The quadrupole moment Θ_zz of cyanate from density matrices under an energy cap

Cyanate, NCO⁻, is linear, in the order N–C–O along z. It has N–C = 1.19 Å and C–O = 1.23 Å. Ĥ is the Coulomb Hamiltonian of 10 electrons (12 more are frozen) in 9 orbitals: 1π⁴ 7σ² 2π⁴ of Hartree–Fock (RHF) in aug-cc-pVDZ, and the 4 virtual combinations closest to the STO-3G space. Its rounded integrals define a finite-basis problem, not the continuum one. Energies are in mEh, with totals counted from E(RHF) = −167.236 Eh. The Fock levels are 1π −358 (54% on O), 7σ −314 (88% on N), 2π −159 (57% on N), 3π 598 (55% on C), 8σ 806 (54% on C) and 9σ 1576 (51% on C). Percentages are uncertified weights of orbitals on atoms and, below, of vectors in excitations i → a of the RHF determinant (only the largest are listed).

ψ is the lowest of 1386 ¹A₁ states (in C₂v), and A is the quadrupole moment Θ_zz, ½Σq(3z² − r²) over all charges q, about the centre of nuclear charge (in ea₀²). Operators are projected on these states. Enclose ⟨A⟩ in ψ by semidefinite programs over the 504 elements of the one- and two-electron density matrices, given the electron number N, the spin S and an upper bound U on the energy. Bounds are rounded outwards. Widths are taken from the printed bounds; other table entries, intermediate steps and diagnostics use unrounded values.

The one-electron matrix of A has the rounded eigenvalues −9.51, −5.22 (×2), −4.29 (×2), −1.94, −1.73, 0.63 (×2), and the nuclei and frozen electrons add 34.02. Filling the unrounded ones from either end with 5 pairs gives A₋ = −23.1 ≤ A ≤ A₊ = 20.7. Shell by shell, RHF gives 34.018 (nuclei and frozen electrons) − 4×2.447 (1π) − 2×8.565 (7σ) − 4×3.989 (2π) ≈ −8.86. Every state has ⟨O†O⟩ ≥ 0 for O ~ aa (D), a†a† (Q) and a†a (G), and ⟨O†O + OO†⟩ ≥ 0 for aaa (T1) and a†aa (T2). For O ~ a†a that keep its spin and spatial symmetry, the eigenstate ψ also obeys 9 Brillouin equations ⟨[Ĥ, O]⟩ = 0 (B) and, being the lowest, stability, ⟨[O†, [Ĥ, O]]⟩ ≥ 0 (St). So ⟨A⟩ lies between the extremes of A over all density matrices that pass these tests and have ⟨Ĥ⟩ ≤ U; no gap is needed. With U = −89.09, from full CI, verified dual solutions give these intervals, whose widths are in units of 0.516, the distance from RHF's −8.859 to the uncertified true −8.343:
conditions | largest block | seconds | energy ≥ | ⟨A⟩ | width
D and occupations ≤ 2 | 18 | 0.69 | −6797 | [−23.1, 15.1] | 74
DQ | 18 | 0.96 | −668 | [−13.0, 6.5] | 38
DQG | 27 | 2.3 | −101 | [−9.6, −6.9] | 5.2
DQG + B | 27 | 2.0 | −101 | [−8.56, −7.87] | 1.3
DQG + T1 + T2 | 189 | 82 | −89.75 | [−8.64, −8.03] | 1.2
DQG + T1 + T2 + B | 189 | 83 | −89.75 | [−8.41, −8.26] | 0.29

B removes 74% of the DQG width. It cannot raise the energy bound, since the relaxed set is closed under orbital rotations. T1 and T2 take the distance from that bound to U from 11.91 to 0.66, for which a square-root law predicts a width of 2.7×√(0.66/11.91) ≈ 0.64; it is 0.61. Keeping occupations between 0 and 2, DQG + B gives [−8.60, −7.78] without D, [−8.7, −7.5] without Q and [−9.6, 5.6] without G.

On states of this N and S, with the squares O†O sorted by O's spin, the DQG certificates read, with rounded multipliers, A + 9.6 ⪰ 0.0538(U − Ĥ) + squares, whose mean in ψ includes 67% from singlet G, 10% from triplet G and 7.9% from singlet Q; and −6.9 − A ⪰ 0.0545(U − Ĥ) + squares, whose mean in ψ includes 71% from singlet G, 9.3% from singlet Q and 8.0% from triplet G. DQG's extreme one-electron density matrices (uncertified) differ most in:
element | of A | at the minimum | in ψ | at the maximum
1π–3π | 2.5 | −0.042 | 0.033 | 0.116
7σ–8σ | 1.34 | −0.013 | 0.029 | 0.088
7σ–9σ | 2.15 | −0.035 | −0.009 | 0.021
2π–3π | 1.46 | −0.035 | −0.004 | 0.016
The minimum has |⟨[Ĥ, O]⟩| = 180 for the rotation of 1π into 3π, and a violated doublet T2 condition, led by a†(2π) a(1π) a(3π). The maximum has |⟨[Ĥ, O]⟩| = 170 for the rotation of 1π into 3π, and a violated doublet T2 condition, led by a†(2π) a(1π) a(3π).

Looser caps give these intervals, beside the extremes over genuine states under the same cap:
cap U | all ¹A₁ states (uncertified) | DQG | DQG + B | DQG + B + St
none | – | [−23.1, 20.7] | [−16.4, 18.4] | [−11.9, 6.9]
0 (RHF) | [−11.8, −4.8] | [−12.0, −4.4] | [−9.2, −6.7] | [−9.2, −6.7]
−82.4 (CISD) | [−9.3, −7.4] | [−9.9, −6.6] | [−8.63, −7.75] | [−8.63, −7.75]
−89.09 (full CI) | [−8.376, −8.311] | [−9.6, −6.9] | [−8.56, −7.87] | [−8.56, −7.87]

Under the RHF and CISD caps, DQG + B gives a narrower interval than perfect knowledge of which density matrices belong to states would. With no cap, B and St leave 43% of DQG's interval, and B alone 79%. The RHF value, −8.859, is first excluded by DQG + B, and DQG + T1 + T2 + B proves that correlation in this space raises ⟨A⟩ by 0.44 to 0.60 ea₀². ⟨A⟩ is negative, as DQG is the first to prove.